Choosing operators to bound an observable: two empty orbitals and three lone pairs of the molecule [O]=[Ga][OH]

The molecule GaHO₂ (SMILES [O]=[Ga][OH], with its heavy atoms numbered from the left). It lies in the xy plane. We keep 6 electrons in 5 localized RHF/def2-SVP orbitals, and freeze the other 42. Filled in the mean field: 1 = sp(O1), 2 = pz(O1), 3 = p(O1). Empty: 4 = pz(Ga), 5 = p(Ga).

Let a_p and b_p remove an up and a down electron from orbital p, and E_pq = a_p†a_q + b_p†b_q. Then H = Σ h_pq E_pq + ½ Σ (pq|rs) (E_pq E_rs − δ_qr E_ps) is defined by these rounded integrals, with h_pq = h_qp and (pq|rs) = (qp|rs) = (rs|pq). Any others are set to zero. That can drop small repulsion integrals, apart from their mean field, which we add to h. With that and the rounding, this H is only a model of the active space. Energies are in millihartree.
h11 = −4051, h22 = −3431, h33 = −3422, h44 = −1603, h55 = −1632, h13 = 14, h15 = 76, h24 = 659, h35 = 670
(11|11) = 835, (11|22) = 650, (11|33) = 647, (11|44) = 297, (11|55) = 304, (22|22) = 657, (22|33) = 593, (22|44) = 321, (22|55) = 309, (33|33) = 652, (33|44) = 304, (33|55) = 327, (44|44) = 315, (44|55) = 285, (55|55) = 318
(12|12) = 96, (13|13) = 96, (14|14) = 22, (15|15) = 23, (23|23) = 31, (24|24) = 66, (25|25) = 6, (34|34) = 6, (35|35) = 68, (45|45) = 16
(11|13) = −5, (11|15) = −20, (11|24) = −162, (11|35) = −164, (22|13) = −3, (22|15) = −15, (22|24) = −142, (22|35) = −125, (33|13) = −3, (33|15) = −14, (33|24) = −123, (33|35) = −143, (44|15) = −3, (44|24) = −5, (44|35) = −10, (55|13) = 7, (55|15) = −6, (55|24) = −11, (55|35) = −6
(12|14) = −42, (12|25) = −2, (12|45) = 3, (13|15) = −43, (13|24) = 3, (15|24) = 6, (15|35) = 6, (23|25) = −9, (23|34) = −9, (23|45) = 9, (24|35) = 55, (25|34) = 6, (25|45) = 2, (34|45) = 3

E₀ is the lowest energy of this finite-basis H for 6 electrons with total spin 0. ⟨H⟩ is linear in the moments γ_pq = ⟨E_pq⟩ and Γ(pq|rs) = ⟨E_pq E_rs⟩ − δ_qr γ_ps, the spin-free one- and two-electron reduced density matrices (RDMs). As H is real, we can take the state to be real, with γ_pq = γ_qp and Γ(pq|rs) = Γ(rs|pq) = Γ(qp|sr). Minimizing ⟨H⟩ over all values of the moments that meet a chosen set of necessary conditions is a semidefinite program, and gives a lower bound (the variational 2-RDM method, or bootstrap).

Our operators are the excitations E_pq, the triplet excitations M_pq = √6 b_p†a_q, the singlet pairs S_pq = b_q a_p + b_p a_q, the triplet pairs T_pq = √6 a_q a_p, the hole pairs S† and T†, and c_p = √2 a_p and c†. The square roots only clear fractions. Averaging a state over all directions of its spin leaves γ and Γ unchanged, so we always do so, for trial states too. Then γ and Γ determine the averages of our operators' products. Normal ordering gives
⟨E_pq†E_rs⟩ = δ_pr γ_qs + Γ(qp|rs)
⟨M_pq†M_rs⟩ = 3δ_pr γ_qs − Γ(qp|rs) − 2Γ(qs|rp)
⟨S_pq†S_rs⟩ = Γ(pr|qs) + Γ(ps|qr)
For holes, add 2δ_pq w_rs + 2δ_rs w_pq − δ_ps w_rq − δ_rq w_ps to each Γ(pq|rs), where w = δ − γ.

The N-representability conditions that we impose are:
- Sum rules, two for the number of electrons and one for the total spin: Σ γ_pp = 6, Σ_r Γ(pq|rr) = 5γ_pq and Σ_r Γ(pr|rq) = −γ_pq.
- Box bounds: 0 ≤ γ_pp ≤ 2, 0 ≤ Γ(pp|qq) ≤ 4, and any other γ is within ±1 and Γ within ±2.
- ⟨A†A⟩ ≥ 0 for each single operator A above.
- The square O†O has ⟨O†O⟩ ≥ 0 for every real combination O of the operators in a chosen basis, so that their moment matrix ⟨A†B⟩ is positive semidefinite. It has a block for each type of operator, and the constant 1 counts as type E. Complete blocks give the P (S, T), Q (S†, T†) and G (E, M) conditions.

This H is small enough to diagonalize, so we do that first. To make a trial state, we take the main kets of the exact lowest state, and optimize and round their amplitudes. This trial state, which we don't normalize, gives an upper bound. In its kets, pq creates the singlet pair a_p†b_q† + a_q†b_p†, and pp creates a_p†b_p†.
ψ = 100|11 22 33⟩ − 8|11 22 55⟩ − 8|11 33 44⟩ − 6|11 24 35⟩ + 5|11 24 33⟩ + 4|11 22 35⟩ + 2|11 24 55⟩ + 2|11 35 44⟩ − |22 33 44⟩ − |22 33 55⟩
Its energy is U ≈ −12573.702, and its correlation energy, counted from its first ket, is 24. The orbitals hold 2.00, 1.97, 1.97, 0.03 and 0.03 electrons. By the gap we mean U minus the lower bound, and by a gain or loss a rise or fall of the lower bound. We also solve with complete blocks beforehand, and use that bound and E₀ to judge our progress and decide when to stop.

We want to bound X = γ44 in the lowest state with this number and spin. It is the number of electrons in orbital 4, and is 0.0336 in ψ. That lowest state has ⟨H⟩ ≤ U, so we add that to the conditions, and find the least and the greatest X that they allow. We start from the 77 operators that come nearest to annihilating ψ, add 6 by a greedy search for the energy's bound, and drop 32 that add little to it. That gives this basis:
Block E: all but the constant, E11, E12, E13, E21, E22, E31, E41, E43, E45, E52 and E54
Block M: M13, M15, M22, M23, M24, M25, M32, M33, M34, M35, M44, M52, M54
Block S: S24, S25, S34, S35, S44, S55
Block S†: all but S34†, S45† and S55†
Block T†: all but T13†, T15†, T25† and T45†

We first find the interval that complete blocks allow, so that we can stop if ours gets nearly as narrow. At each step we look for single operators or groups of up to three that would rule out the solution at either end, and shortlist them by cheap estimates that use ψ. We try each candidate by solving for both ends again, and keep the one that narrows the interval most per operator. Those that we show or work through are picked afterwards: the winner, the best for each end and for the energy, and a sample that favours the better ones. We give each with the lowest eigenvalue that its block would have at each end's solution, and with what it would gain for the energy's own lower bound. The ends are rounded outwards, and their rises and falls follow from the rounded ends. Choices are made before rounding, and ties or very near ties are broken arbitrarily. Gains, losses and computed bounds follow from the rounded gaps, so a very small gain or loss shows as zero. Moments, matrix entries, weights and other diagnostics are each rounded from unrounded values, so they can disagree in the last digits, or show as zero when small. Numbers are computed in floating point unless they are called proved. Proved bounds are also rounded outwards, and the proof rounds U up. By the minimizer we mean the optimal moments, taken near their analytic centre if they aren't unique.

Step 1. Now 0.0020 ≤ X ≤ 0.1137, and the gap is 8.82. We try 23 candidates, and show 8.
The solution with the greatest X has Γ(35|35) = −0.33 (−0.15 in ψ; coefficient 68 in ⟨H⟩, counting every term with this moment), Γ(33|55) = 0.06 (0.02 in ψ), γ33 = 1.93, γ55 = 0.060 and Γ(35|53) = 0.05. For O = M35 − 0.2 M53,
⟨O†O⟩ = [3γ55 − 2Γ(33|55) − Γ(35|53)] + 0.04[3γ33 − 2Γ(33|55) − Γ(35|53)] + 1.2Γ(35|35) = 0.010 + 0.225 − 0.396 = −0.161, against 0.10 in ψ.
add | eigenvalue at the least X | at the greatest | rise of the least X | fall of the greatest | gain for the energy
E12 | 0 | −0.0066 | 0.0000 | 0.0003 | 0.03
M42 | −0.0059 | −0.050 | 0.0004 | 0.0030 | 0.59
M53 | −0.22 | −0.18 | 0.0082 | 0.0313 | 5.16
S15 | −0.017 | −0.016 | 0.0000 | 0.0002 | 0.01
S45 | −0.00048 | −0.0033 | 0.0000 | 0.0001 | 0.00
S55† | −0.15 | −0.13 | 0.0090 | 0.0246 | 4.90
T15, T24 | −0.000026 | 0.029 | 0.0000 | 0.0000 | 0.00
T23, T25, T34 | −0.000032 | 0.017 | 0.0000 | 0.0000 | 0.00
We keep M53, which moves an electron from p(O1) to p(Ga) and flips its spin.

Step 2. Now 0.0102 ≤ X ≤ 0.0824, and the gap is 3.66. We try 27 candidates, and show 9.
The solution with the greatest X has Γ(15|15) = −0.08 (−0.02 in ψ; coefficient 23 in ⟨H⟩). For A = S11†, B = S33† and C = S55†,
⟨A†A⟩ = 4 − 4γ11 + 2Γ(11|11) = 0.0024
⟨A†B⟩ = 2Γ(13|13) = 0.002, ⟨B†B⟩ = 4 − 4γ33 + 2Γ(33|33) = 0.05
⟨A†C⟩ = 2Γ(15|15) = −0.154, ⟨B†C⟩ = 2Γ(35|35) = −0.30, ⟨C†C⟩ = 4 − 4γ55 + 2Γ(55|55) = 3.82
So O = A + 0.3B + 0.06C has ⟨O†O⟩ = −0.0074, against 0.0037 in ψ.
add | at the least | at the greatest | rise | fall | energy
1 | −0.00049 | −0.0016 | 0.0002 | 0.0021 | 0.24
E45 | −0.0024 | −0.021 | 0.0001 | 0.0004 | 0.03
E52 | −0.0010 | −0.0026 | 0.0001 | 0.0010 | 0.11
E54 | −0.0027 | −0.0017 | 0.0002 | 0.0002 | 0.07
M14 | −0.014 | −0.030 | 0.0001 | 0.0004 | 0.03
S22, S33 | −0.052 | −0.060 | 0.0030 | 0.0098 | 1.40
S55† | −0.031 | −0.032 | 0.0034 | 0.0101 | 1.18
T23, T25, T34 | −0.00075 | 0.016 | 0.0000 | 0.0000 | 0.00
T23, T25, T45 | 0.0019 | −0.0088 | 0.0000 | 0.0005 | 0.01
We keep S55†, which puts a singlet pair into p(Ga).

Step 3. Now 0.0136 ≤ X ≤ 0.0723, and the gap is 2.475. We try 22 candidates, and show 8.
The solution with the greatest X has Γ(55|55) = 0.0044 (0.014 in ψ), Γ(33|33) = 1.93 and Γ(35|35) = −0.151. For O = S55 + 0.1 S33,
⟨O†O⟩ = 2Γ(55|55) + 0.02Γ(33|33) + 0.4Γ(35|35) = 0.0088 + 0.0386 − 0.0604 = −0.0130, against 0.0070 in ψ.
add | at the least | at the greatest | rise | fall | energy
E11 | −0.00092 | −0.0024 | 0.0002 | 0.0022 | 0.109
E13 | −0.00031 | −0.0020 | 0.0000 | 0.0004 | 0.019
E22 | −0.0032 | −0.0037 | 0.0007 | 0.0021 | 0.151
E43, E45 | −0.0078 | −0.015 | 0.0014 | 0.0018 | 0.275
E45 | −0.0051 | −0.0067 | 0.0006 | 0.0001 | 0.046
S22 | −0.0064 | −0.010 | 0.0006 | 0.0003 | 0.093
S33 | −0.027 | −0.026 | 0.0022 | 0.0085 | 0.934
T45† | −0.000073 | −0.0059 | 0.0000 | 0.0002 | 0.000
We keep S33, which takes a singlet pair from p(O1).

Step 4. Now 0.0158 ≤ X ≤ 0.0638, and the gap is 1.541. We try 24 candidates, and show 8.
The solution with the least X has γ44 = 0.016 (0.034 in ψ). For A = M24 and B = M42,
⟨A†A⟩ = 3γ44 − 2Γ(22|44) − Γ(24|42) = 0.0103
⟨A†B⟩ = −3Γ(24|24) = 0.317, ⟨B†B⟩ = 3γ22 − 2Γ(22|44) − Γ(24|42) = 5.91
So O = A − 0.05B has ⟨O†O⟩ = −0.0066, against 0.011 in ψ.
add | at the least | at the greatest | rise | fall | energy
E22 | −0.0017 | −0.0013 | 0.0002 | 0.0009 | 0.052
E41 | −0.00031 | −0.00025 | 0.0001 | 0.0001 | 0.011
E43, E45, E54 | −0.0057 | −0.014 | 0.0005 | 0.0015 | 0.140
E54 | −0.0041 | −0.0011 | 0.0003 | 0.0001 | 0.029
M42 | −0.013 | −0.017 | 0.0019 | 0.0012 | 0.244
M45 | −0.0067 | −0.020 | 0.0003 | 0.0003 | 0.014
S45† | −0.0065 | −0.015 | 0.0007 | 0.0031 | 0.161
T23, T34, T45 | −0.0023 | −0.010 | 0.0001 | 0.0008 | 0.071
We keep S45†, which puts a singlet pair into pz(Ga) and p(Ga).

Step 5. Now 0.0165 ≤ X ≤ 0.0607, and the gap is 1.380. We try 27 candidates, and show 7.
The solution with the greatest X has γ35 = 0.020 (0.052 in ψ; coefficient 1340 in ⟨H⟩). For A = E13, B = E15 and C = E55,
⟨A†A⟩ = γ33 + Γ(13|31) = 0.0008
⟨A†B⟩ = γ35 + Γ(13|51) = −0.0012, ⟨B†B⟩ = γ55 + Γ(15|51) = 0.0010
⟨A†C⟩ = Γ(13|55) = −0.0051, ⟨B†C⟩ = Γ(15|55) = −0.002, ⟨C†C⟩ = γ55 + Γ(55|55) = 0.05
So O = A + 0.8B + 0.1C has ⟨O†O⟩ = −0.0013, against 0.0010 in ψ.
add | at the least | at the greatest | rise | fall | energy
1 | −0.0014 | −0.00089 | 0.0001 | 0.0003 | 0.009
E13 | −0.00088 | −0.0016 | 0.0001 | 0.0002 | 0.009
E43 | −0.0053 | −0.014 | 0.0017 | 0.0046 | 0.354
E52 | −0.0047 | −0.013 | 0.0016 | 0.0040 | 0.331
S34† | −0.0029 | −0.00086 | 0.0006 | 0.0001 | 0.049
T13† | −0.0056 | −0.0034 | 0.0001 | 0.0000 | 0.005
T45† | −0.0058 | −0.023 | 0.0009 | 0.0038 | 0.237
We keep E43, which moves an electron from p(O1) to pz(Ga).

Step 6. Now 0.0182 ≤ X ≤ 0.0561, and the gap is 1.026. We try 21 candidates, and show 6.
The solution with the greatest X has γ35 = 0.022 (0.052 in ψ; coefficient 1340 in ⟨H⟩). For A = M25, B = M23 and C = M43,
⟨A†A⟩ = 3γ55 − 2Γ(22|55) − Γ(25|52) = 0.0351
⟨A†B⟩ = 3γ35 − 2Γ(22|35) − Γ(23|52) = −0.058, ⟨B†B⟩ = 3γ33 − 2Γ(22|33) − Γ(23|32) = 0.130
⟨A†C⟩ = −2Γ(24|35) − Γ(25|34) = 0.427, ⟨B†C⟩ = −Γ(23|34) − 2Γ(24|33) = −0.38, ⟨C†C⟩ = 3γ33 − 2Γ(33|44) − Γ(34|43) = 5.77
So O = A + 0.3B − 0.06C has ⟨O†O⟩ = −0.0048, against 0.0015 in ψ.
add | at the least | at the greatest | rise | fall | energy
E13 | −0.0010 | −0.0013 | 0.0001 | 0.0001 | 0.020
E41 | −0.00057 | −0.00077 | 0.0003 | 0.0005 | 0.051
E52 | −0.0027 | −0.0041 | 0.0008 | 0.0017 | 0.118
M31 | −0.00086 | −0.00068 | 0.0002 | 0.0001 | 0.021
M43 | −0.0042 | −0.012 | 0.0003 | 0.0012 | 0.066
S11 | −0.0010 | −0.00068 | 0.0001 | 0.0003 | 0.019
We keep E52, which moves an electron from pz(O1) to p(Ga).

Step 7. Now 0.0190 ≤ X ≤ 0.0544, and the gap is 0.908. We try 21 candidates, and show 7.
The solution with the greatest X has Γ(11|22) = 3.89 (3.93 in ψ) and Γ(14|41) = −0.054 (−0.033 in ψ; coefficient 22 in ⟨H⟩). For A = M11, B = M22 and C = M44,
⟨A†A⟩ = 3γ11 − 3Γ(11|11) = 0
⟨A†B⟩ = −Γ(11|22) − 2Γ(12|21) = 0.00025, ⟨B†B⟩ = 3γ22 − 3Γ(22|22) = 0.0941
⟨A†C⟩ = −Γ(11|44) − 2Γ(14|41) = 0.00042, ⟨B†C⟩ = −Γ(22|44) − 2Γ(24|42) = −0.0890, ⟨C†C⟩ = 3γ44 − 3Γ(44|44) = 0.0847
So O = A − 0.5B − 0.5C has ⟨O†O⟩ = −0.00047, against 0 in ψ.
add | at the least | at the greatest | rise | fall | energy
E41 | −0.00045 | −0.00056 | 0.0003 | 0.0004 | 0.045
E54 | −0.0034 | −0.0046 | 0.0005 | 0.0009 | 0.077
M11 | −0.0010 | −0.00079 | 0.0004 | 0.0005 | 0.050
M31 | −0.00088 | −0.00065 | 0.0002 | 0.0002 | 0.020
M51 | −0.00082 | −0.00073 | 0.0002 | 0.0002 | 0.025
S34† | −0.0028 | −0.0028 | 0.0009 | 0.0014 | 0.133
T15, T24 | −0.000004 | 0.0006 | 0.0000 | 0.0000 | 0.000
We keep S34†, which puts a singlet pair into p(O1) and pz(Ga).

Step 8. Now 0.0199 ≤ X ≤ 0.0530, and the gap is 0.775. We try 22 candidates, and show 7.
The solution with the least X has γ44 = 0.020 (0.034 in ψ) and Γ(23|32) = −1.956 (−1.944 in ψ; coefficient 31 in ⟨H⟩). For A = E14, B = E54 and C = E32,
⟨A†A⟩ = γ44 + Γ(14|41) = 0.0001
⟨A†B⟩ = Γ(14|45) = 0.0023, ⟨B†B⟩ = γ44 + Γ(45|54) = 0.0164
⟨A†C⟩ = Γ(14|23) = −0.0007, ⟨B†C⟩ = Γ(23|54) = −0.0204, ⟨C†C⟩ = γ22 + Γ(23|32) = 0.0238
So O = A − B − 0.8C has ⟨O†O⟩ = −0.0044, against 0.0030 in ψ.
add | at the least | at the greatest | rise | fall | energy
E11 | −0.0012 | −0.0027 | 0.0001 | 0.0004 | 0.013
E13 | −0.0013 | −0.0016 | 0.0003 | 0.0003 | 0.027
E54 | −0.0018 | −0.0014 | 0.0002 | 0.0003 | 0.009
M42 | −0.0036 | −0.0055 | 0.0005 | 0.0006 | 0.044
M45 | −0.0060 | −0.028 | 0.0001 | 0.0003 | 0.012
S22 | −0.0052 | −0.0077 | 0.0005 | 0.0004 | 0.042
T15, T24 | −0.000003 | 0.0024 | 0.0000 | 0.0000 | 0.000
We keep M42, which moves an electron from pz(O1) to pz(Ga) and flips its spin.

Step 9. Now 0.0204 ≤ X ≤ 0.0524, and the gap is 0.731. We try 19 candidates, and show 5.
The solution with the greatest X has Γ(34|54) = −0.012 (0.000 in ψ; coefficient 6 in ⟨H⟩) and Γ(33|44) = 0.082 (0.050 in ψ). For A = M34, B = M45, C = M23 and D = M54,
⟨A†A⟩ = 3γ44 − 2Γ(33|44) − Γ(34|43) = 0.039
⟨A†B⟩ = −3Γ(34|54) = 0.037, ⟨B†B⟩ = 3γ55 − 2Γ(44|55) − Γ(45|54) = 0.069
⟨A†C⟩ = −3Γ(23|43) = −0.002, ⟨B†C⟩ = −Γ(23|54) − 2Γ(24|53) = −0.082, ⟨C†C⟩ = 3γ33 − 2Γ(22|33) − Γ(23|32) = 0.12
⟨A†D⟩ = −Γ(34|45) − 2Γ(35|44) = 0.055, ⟨B†D⟩ = −3Γ(45|45) = −0.015, ⟨C†D⟩ = −Γ(23|45) − 2Γ(25|43) = 0.005, ⟨D†D⟩ = 3γ44 − 2Γ(44|55) − Γ(45|54) = 0.12
So O = A − B − 0.5C − 0.5D has ⟨O†O⟩ = −0.054, against 0.029 in ψ.
add | at the least | at the greatest | rise | fall | energy
1 | −0.00065 | −0.0012 | 0.0000 | 0.0003 | 0.003
E12 | −0.00014 | −0.0016 | 0.0001 | 0.0002 | 0.004
E41 | −0.00036 | −0.00048 | 0.0003 | 0.0003 | 0.033
M43 | −0.0015 | −0.0068 | 0.0002 | 0.0006 | 0.020
M45 | −0.014 | −0.029 | 0.0001 | 0.0003 | 0.014
We keep M43, which moves an electron from p(O1) to pz(Ga) and flips its spin.

Step 10. Now 0.0206 ≤ X ≤ 0.0518, and the gap is 0.711. We try 18 candidates, and show 7.
The solution with the greatest X has Γ(14|41) = −0.052 (−0.033 in ψ; coefficient 22 in ⟨H⟩). For A = E14 and B = E41,
⟨A†A⟩ = γ44 + Γ(14|41) = 0.00012
⟨A†B⟩ = Γ(14|14) = −0.027, ⟨B†B⟩ = γ11 + Γ(14|41) = 1.95
So O = A + 0.01B has ⟨O†O⟩ = −0.00023, against 0.000004 in ψ.
add | at the least | at the greatest | rise | fall | energy
E21 | −0.00016 | −0.00022 | 0.0001 | 0.0001 | 0.007
E41 | −0.00036 | −0.00045 | 0.0003 | 0.0003 | 0.033
M11 | −0.00045 | −0.00057 | 0.0002 | 0.0001 | 0.015
M31 | −0.00017 | −0.00024 | 0.0000 | 0.0000 | 0.002
S11 | −0.00073 | −0.00069 | 0.0001 | 0.0001 | 0.010
S22 | −0.0034 | −0.0051 | 0.0002 | 0.0005 | 0.034
T23, T25, T45 | 0.0008 | −0.000018 | 0.0000 | 0.0000 | 0.000
We keep S22, which takes a singlet pair from pz(O1).

Step 11. Now 0.0208 ≤ X ≤ 0.0513, and the gap is 0.677. We try 21 candidates, and show 6.
The solution with the greatest X has Γ(14|41) = −0.051 (−0.033 in ψ; coefficient 22 in ⟨H⟩). For A = E14 and B = E41,
⟨A†A⟩ = γ44 + Γ(14|41) = 0.00012
⟨A†B⟩ = Γ(14|14) = −0.027, ⟨B†B⟩ = γ11 + Γ(14|41) = 1.95
So O = A + 0.01B has ⟨O†O⟩ = −0.00023, against 0.000004 in ψ.
add | at the least | at the greatest | rise | fall | energy
E11 | −0.00058 | −0.00070 | 0.0001 | 0.0000 | 0.002
E41 | −0.00036 | −0.00045 | 0.0004 | 0.0003 | 0.031
E45 | −0.00062 | −0.0013 | 0.0001 | 0.0001 | 0.001
M11 | −0.00045 | −0.00051 | 0.0002 | 0.0001 | 0.012
M12, M14, M41 | −0.0014 | −0.0020 | 0.0001 | 0.0001 | 0.010
M51 | −0.00038 | −0.00065 | 0.0001 | 0.0001 | 0.009
We keep E41, which moves an electron from sp(O1) to pz(Ga).

Step 12. Now 0.0212 ≤ X ≤ 0.0510, and the gap is 0.646. We try 23 candidates, and show 9.
The solution with the least X has γ44 = 0.021 (0.034 in ψ). For A = E14, B = E54 and C = E32,
⟨A†A⟩ = γ44 + Γ(14|41) = 0.0003
⟨A†B⟩ = Γ(14|45) = 0.0016, ⟨B†B⟩ = γ44 + Γ(45|54) = 0.0171
⟨A†C⟩ = Γ(14|23) = −0.0005, ⟨B†C⟩ = Γ(23|54) = −0.0207, ⟨C†C⟩ = γ22 + Γ(23|32) = 0.0244
So O = A − B − 0.8C has ⟨O†O⟩ = −0.0025, against 0.0030 in ψ.
add | at the least | at the greatest | rise | fall | energy
E45 | −0.00076 | −0.0015 | 0.0000 | 0.0002 | 0.002
E54 | −0.0015 | −0.000057 | 0.0002 | 0.0000 | 0.004
M55 | −0.00019 | −0.00021 | 0.0001 | 0.0002 | 0.015
M11 | −0.00047 | −0.00061 | 0.0001 | 0.0002 | 0.015
M12 | −0.00031 | −0.00030 | 0.0000 | 0.0000 | 0.001
M21 | −0.00017 | −0.00026 | 0.0000 | 0.0000 | 0.003
M31 | −0.000090 | −0.00041 | 0.0000 | 0.0000 | 0.002
M51 | −0.00042 | −0.00073 | 0.0000 | 0.0002 | 0.010
S11 | −0.00079 | −0.00087 | 0.0000 | 0.0001 | 0.010
We keep M55, which flips the spin in p(Ga).

Step 13. Now 0.0213 ≤ X ≤ 0.0508, and the gap is 0.631. We try 19 candidates, and show 10.
The solution with the greatest X has Γ(11|55) = 0.069 (0.063 in ψ) and Γ(15|51) = −0.0341 (−0.0316 in ψ; coefficient 23 in ⟨H⟩). For A = E15, B = E11, C = E33 and D = E55,
⟨A†A⟩ = γ55 + Γ(15|51) = 0.0006
⟨A†B⟩ = γ15 + Γ(11|15) = 0.0034, ⟨B†B⟩ = γ11 + Γ(11|11) = 3.9987
⟨A†C⟩ = Γ(15|33) = 0.0019, ⟨B†C⟩ = Γ(11|33) = 3.9298, ⟨C†C⟩ = γ33 + Γ(33|33) = 3.9091
⟨A†D⟩ = Γ(15|55) = −0.0014, ⟨B†D⟩ = Γ(11|55) = 0.0685, ⟨C†D⟩ = Γ(33|55) = 0.0221, ⟨D†D⟩ = γ55 + Γ(55|55) = 0.0478
So O = A − 0.5B + 0.5C + 0.5D has ⟨O†O⟩ = −0.0015, against 0.00067 in ψ.
add | at the least | at the greatest | rise | fall | energy
1 | −0.0010 | −0.0012 | 0.0001 | 0.0001 | 0.004
E11 | −0.0010 | −0.0013 | 0.0001 | 0.0001 | 0.004
M12 | −0.00045 | −0.0017 | 0.0001 | 0.0001 | 0.006
M14, M45 | −0.0028 | −0.010 | 0.0000 | 0.0002 | 0.008
M21 | −0.00028 | −0.00039 | 0.0000 | 0.0001 | 0.004
M31 | −0.00019 | −0.00016 | 0.0003 | 0.0006 | 0.035
M41 | −0.000095 | −0.00018 | 0.0000 | 0.0001 | 0.002
S11 | −0.00070 | −0.00081 | 0.0001 | 0.0001 | 0.009
T23, T25, T45 | 0.0010 | −0.000092 | 0.0000 | 0.0000 | 0.000
T15† | −0.00090 | −0.0020 | 0.0001 | 0.0001 | 0.007
We keep M31, which moves an electron from sp(O1) to p(O1) and flips its spin.

We have added 13 operators. We stop here, because little is left to gain in this way. A greedy search for the energy's bound, in which we allow larger groups, would have added E43, E52, E54, M31, M42, M43, M53, M55, S22, S33, S34†, S45† and S55† instead.
basis | least X | greatest X | energy's gap
chosen for X | 0.0216 | 0.0502 | 0.596
chosen for the energy | 0.0217 | 0.0504 | 0.597
complete | 0.0223 | 0.0490 | 0.526

For a proof, we bound H + fX from below with our basis, where 1/|f| is about the multiplier of the energy condition at each end. The certificates, rounded to rational numbers and verified in exact arithmetic, prove that in every state with this number and spin:
⟨H⟩ + 110X ≥ −12571.323, so ⟨H⟩ ≤ −12573.701 gives X ≥ 0.0216.
⟨H⟩ − 67X ≥ −12577.065, so ⟨H⟩ ≤ −12573.701 gives X ≤ 0.0503.
So we have proved 0.0216 ≤ X ≤ 0.0503 in the lowest state of this H with this number and spin. The exact state from our earlier diagonalization has X ≈ 0.0338.